Smearing bounds for a quantum plasma of two species

Point charges Z fill space on a rigid background of charge density −3/(4πr_s³), with Coulomb forces, in Hartree units. We bound the ground-state energy per particle, ε, at r_s = 0.08, 0.2, 2 and 10.

Species | Fixed share | Z | Mass | Statistics
A | 0.8 | 1 | 1 | Bose
B | 0.2 | 4 | 5 | Bose

Bounds are rounded outwards (lower ones down, upper ones up), and each species' trial energy is rounded up. Gaps come from the printed numbers.

Following Lieb and Narnhofer, smear each charge over a radius R, with a share Q(y) of it within yR. By Newton's theorem that lowers the repulsion, and with the self-energies Z²α/R added the electrostatic energy is positive. Here α = (1 + ∫₀¹Q²/y² dy)/2. The background costs ZβR²/(2r_s³) more, with β = ∫₀¹y² dQ. The best R = r_s∛(Zα/β) bounds the potential energy by −cZ^(5/3)/r_s, where c = (3/2)∛(α²β).

(a) The density ∝ y(1 + 4y)(1 − y⁵) has Q = (45/97)y⁴ + (144/97)y⁵ − (20/97)y⁹ − (72/97)y¹⁰, so Q²/y² = (2025/9409)y⁶ + (12960/9409)y⁷ + (20736/9409)y⁸ − (1800/9409)y¹¹ − (12240/9409)y¹² − (20736/9409)y¹³ + (400/9409)y¹⁶ + (2880/9409)y¹⁷ + (5184/9409)y¹⁸. Then 2α = 1 + 2025/65863 + 1620/9409 + 2304/9409 − 150/9409 − 12240/122317 − 10368/65863 + 400/159953 + 160/9409 + 5184/178771 = 338195150/276558737, and β = 30/97 + 720/679 − 180/1067 − 60/97 = 4350/7469. So ∛(α/β) = 1.016 and c ≤ 0.9025.

(b) The density ∝ y³(1 + 5y²)(1 − y) has Q = (84/47)y⁶ − (72/47)y⁷ + (315/47)y⁸ − (280/47)y⁹, so Q²/y² = (7056/2209)y¹⁰ − (12096/2209)y¹¹ + (58104/2209)y¹² − (92400/2209)y¹³ + (139545/2209)y¹⁴ − (176400/2209)y¹⁵ + (78400/2209)y¹⁶. Then 2α = 1 + 7056/24299 − 1008/2209 + 58104/28717 − 6600/2209 + 9303/2209 − 11025/2209 + 78400/37553 = 6324873/5370079, and β = 63/47 − 56/47 + 252/47 − 2520/517 = 7/11. So ∛(α/β) = 0.9745 and c ≤ 0.9065.

(c) The density ∝ y³(1 + 3y²) has Q = (4/13)y⁶ + (9/13)y⁸, so Q²/y² = (16/169)y¹⁰ + (72/169)y¹² + (81/169)y¹⁴. Then 2α = 1 + 16/1859 + 72/2197 + 27/845 = 129696/120835, and β = 3/13 + 36/65 = 51/65. So ∛(α/β) = 0.8811 and c ≤ 0.9137.

The uniform ball has α = β = 3/5 and c = 9/10, the best of these. Here ⟨Z^(5/3)⟩ = 0.8 + 0.2 × 10.079 = 2.8158, which one radius for all would raise to ∛(⟨Z²⟩²⟨Z⟩) = ∛(4² × 1.6) = 2.9472. The kinetic energy is dropped. From above, bosons take a Bogoliubov state or a bcc crystal of Gaussians. The species are either mixed but independent, or apart in neutral domains, and the table has each one's energy per particle.

r_s | 0.08 | 0.2 | 2 | 10
ε ≥, uniform balls of one radius | −33.16 | −13.27 | −1.327 | −0.2653
ε ≥, (a) | −31.77 | −12.71 | −1.271 | −0.2542
ε ≥, (b) | −31.91 | −12.77 | −1.277 | −0.2553
ε ≥, (c) | −32.16 | −12.87 | −1.287 | −0.2573
ε ≥, uniform balls with R ∝ ∛Z | −31.68 | −12.68 | −1.268 | −0.2535
A mixed | −2.02 (Bogoliubov) | −0.95 (Bogoliubov) | −0.127 (Bogoliubov) | −0.0376 (crystal)
B mixed | −47.70 (crystal) | −25.23 (crystal) | −3.247 (crystal) | −0.6867 (crystal)
ε ≤, mixed | −11.15 | −5.80 | −0.751 | −0.1674
A apart | −2.43 (Bogoliubov) | −1.16 (Bogoliubov) | −0.157 (Bogoliubov) | −0.0426 (crystal)
B apart | −54.20 (crystal) | −30.13 (crystal) | −4.040 (crystal) | −0.8605 (crystal)
ε ≤, apart | −12.78 | −6.95 | −0.933 | −0.2061
best gap/(0.9⟨Z^(5/3)⟩/r_s) | 60% | 45% | 26% | 19%